Diffusion coefficient of an exclusion process with longer or concerted jumps

Each site of an infinite chain is empty (0) or holds a particle (1). Strings of adjacent sites change at these rates:
0100 ⇌ 0010: 1 both ways
0101 ⇌ 0011: 2 both ways
1100 ⇌ 1010: 2 both ways
1101 ⇌ 1011: 1 both ways
110 ⇌ 011: 1 both ways
In equilibrium the sites are independent, and 0, 1 have probabilities 3/4, 1/4. Particles are conserved, so there is no gap: if nothing else is conserved, hydrodynamics predicts that a wave of small wave number k relaxes at the rate Dk². Bound the Green–Kubo coefficient D.

Bounds are rounded outwards (lower ones down, upper ones up). Percentages come from the printed bounds, and the one after “at least” is rounded down.

The density is 1/4, and the particle number's variance per site is χ = 3/16. By the Varadhan–Spohn formula, Dχ is the infimum of ΣPc(d + δG)². The sum is over the forward moves, of probability P, rate c and particle displacement d, and δG is the change in any weighted count G of local patterns. G = 0 gives Dχ ≤ (27/256) + (9/256)(2) + (9/256)(2) + (3/256) + (3/64)(4) = 57/128, so D ≤ 19/8.

Upper bounds. Let N count a pattern, with * for any site. Scaling one count optimally removes b²/A, where b = ΣPc·d·δG and A = ΣPc·δG². For G = N(1*11) − N(11*1), the flux Pc, in units of 1/262144, splits by (d, δG) as (1, −1): 15120, (1, 0): 45336, (1, 1): 6048, (1, 2): 1080, (2, −2): 243, (2, −1): 2484, (2, 0): 6834, (2, 1): 2484, (2, 2): 243. The distinct gains from a pattern of up to 4 sites that contains no 0, alone or less its mirror image:
G | b | A | D ≤
N(1*11) | −27/2048 | 135/2048 | 2.361
N(1*11) − N(11*1) | −27/1024 | 0.123596 | 2.345

Lower bounds. Take other reversible rates a, of either sign, on the same moves, such that forward minus backward rates in a window equal h(window less its last site) − h(window less its first). Then ΣPa·δG = 0 for every G, and Cauchy–Schwarz gives Dχ ≥ (ΣPad)²/Σ(Pa²/c).
With each rule padded to 4 sites (an odd extra site goes on the right), take a = 6 for 0100→0010, 8 for 0101→0011, 8 for 1100→1010, 10 for 1101→1011, 11 for 1100→0110, 11 for 1101→0111. Then h = 6[*1*] + 2[*11] − 2[1*1] + 13[11*], where brackets test a pattern. So Dχ ≥ (75/32)²/(825/64), and D ≥ 25/11.
With each rule padded to 6 sites (an odd extra site goes on the right), take a = 7 for 001000→000100, 8 for 001001→000101, 8 for 101000→100100, 9 for 101001→100101, 13 for 001010→000110, 9 for 001011→000111, 14 for 101010→100110, 10 for 101011→100111, 13 for 011000→010100, 14 for 011001→010101, 9 for 111000→110100, 10 for 111001→110101, 11 for 011010→010110, 9 for 011011→010111, 9 for 111010→110110, 7 for 111011→110111, 13 for 011000→001100, 13 for 011001→001101, 16 for 011010→001110, 16 for 011011→001111, 16 for 111000→101100, 16 for 111001→101101, 17 for 111010→101110, 17 for 111011→101111. Then h = 7[**1**] + [**1*1] + 6[**11*] − 5[**111] − [*1**1] − 5[*1*1*] + 5[*1*11] + 19[*11**] − 2[*111*] − [1**1*] + [1*1**] − 3[1*11*] + 2[1*111] + 5[11*1*] − 2[11*11] − 2[111**]. So Dχ ≥ (399/128)²/(45777/2048), and D ≥ 2.318.

Optimizing over all patterns, or all such rates, within a window:
sites | independent choices of a | D ≥ | D ≤ | seconds
2 | – | – | 2.375 | <0.01
3 | – | – | 2.375 | <0.01
4 | 3 | 2.272 | 2.3450 | 0.01
5 | – | – | 2.34369 | 0.02
6 | 8 | 2.319 | 2.34343 | 0.07
7 | – | – | 2.34338 | 0.3
8 | 27 | 2.3409 | 2.34337 | 1
10 | 102 | 2.34305 | – | 2

So 2.34305 ≤ D ≤ 2.34337, a width of 0.014% of the upper bound. The uncorrelated estimate G = 0 is too high by at least 1.3%. With the same rates at other densities (a on 8 sites, G on 7):
density | bound from G = 0 | D ≥ | D ≤
1/28 | 1.212 | 1.210 | 1.211
1/10 | 1.580 | 1.572 | 1.573
1/2 | 3.500 | 3.439 | 3.446
3/4 | 4.375 | 4.340 | 4.344